Temple and Schur bounds for Mn₃ as a triangle

Sites 1, 2 are Mn³⁺ (s = 2); site 3 is Mn⁴⁺ (s = 3/2). H = Σ J Sᵢ·Sⱼ over 3 bonds (model values, cm⁻¹):
J = 40 on 1–3
J = 26 on 2–3
J = −3 on 1–2
Bound E(S), the lowest energy of total spin S, and find the ground state's spin.

Bounds are rounded outwards (lower ones down, upper ones up), and the terms of Schur's sum are rounded up. Errors and differences come from the printed numbers.

With S(…) summing spins, H is H₀ = −3 S₁·S₂ + 26 S(1,2)·S₃ plus V = 14 S₁·S₃. If S(1,2) has spin a, H₀ has Kambe's levels ε = −14.5 a(a+1) + 13 S(S+1) − 30.75. Also 14 S₁·S₃ ≥ −14×(3/2)×(2 + 1) = −63.

By Weyl, a sector's nth level is at least its nth ε − 63; ρ is this bound for n = 2. Its first Kambe state has ⟨H⟩ = η ≥ E, where each bond of V adds J × projection factors × the dot product of the groups it joins. V's squared elements w to other states follow from 6j symbols, and only nonzero ones are listed. Temple gives E ≥ η − Σw/(ρ − η) if η < ρ. The Schur complement gives E ≥ L if L < ρ and Σ w/(ε − 63 − L) ≤ η − L.

S = 5/2, 4 multiplets: a = 4 at ε = −207, 3 at −91, 2 at −4, 1 at 54.
  η = −207 + 14×(1/2)×(−15/2) = −259.5, and ρ = −154.
  To a = 3 at −91: w = 14²×135/112 = 236.25
  Temple: E ≥ −259.5 − 236.25/105.5 ≥ −261.74.
  Schur: L = −261.7 works, as 236.25/107.7 ≤ 2.194 ≤ 2.2.

S = 3/2, 4 multiplets: a = 3 at ε = −156, 2 at −69, 1 at −11, 0 at 18.
  η = −156 + 14×(1/2)×(−6) = −198, and ρ = −132.
  To a = 2 at −69: w = 14²×9/5 = 352.8
  Temple: E ≥ −198 − 352.8/66 ≥ −203.35.
  Schur: L = −202.98 works, as 352.8/70.98 ≤ 4.971 ≤ 4.98.

Diagonalization certifies −261.15452 ≤ E(5/2) ≤ −261.15451. Errors from that upper end, relative to η − E ≈ −259.5 + 261.15451 = 1.65451, with Schur and Ritz keeping the lowest Kambe states exactly:
  Weyl: ≥ −270 (535%)
  Temple: ≥ −261.74 (35%)
  1 state: ≥ −261.7 (33%), ≤ −259.5 (100%)
  2 states: ≥ −261.1641 (0.58%), ≤ −261.122 (2.0%)
  3 states: ≥ −261.15465 (<0.01%), ≤ −261.15408 (0.026%)
Second-order perturbation theory, −259.5 − 236.25/116 ≈ −261.54, is too low by 23% of η − E.

For other spins Weyl gives E(7/2) ≥ −179 from a = 4, E(1/2) ≥ −171 from a = 2, E(9/2) ≥ −62 from a = 4, and no less for the rest. So S = 5/2 is lowest, by between −202.98 + 261.15451 = 58.17451 and −198 + 261.15452 = 63.15452 cm⁻¹.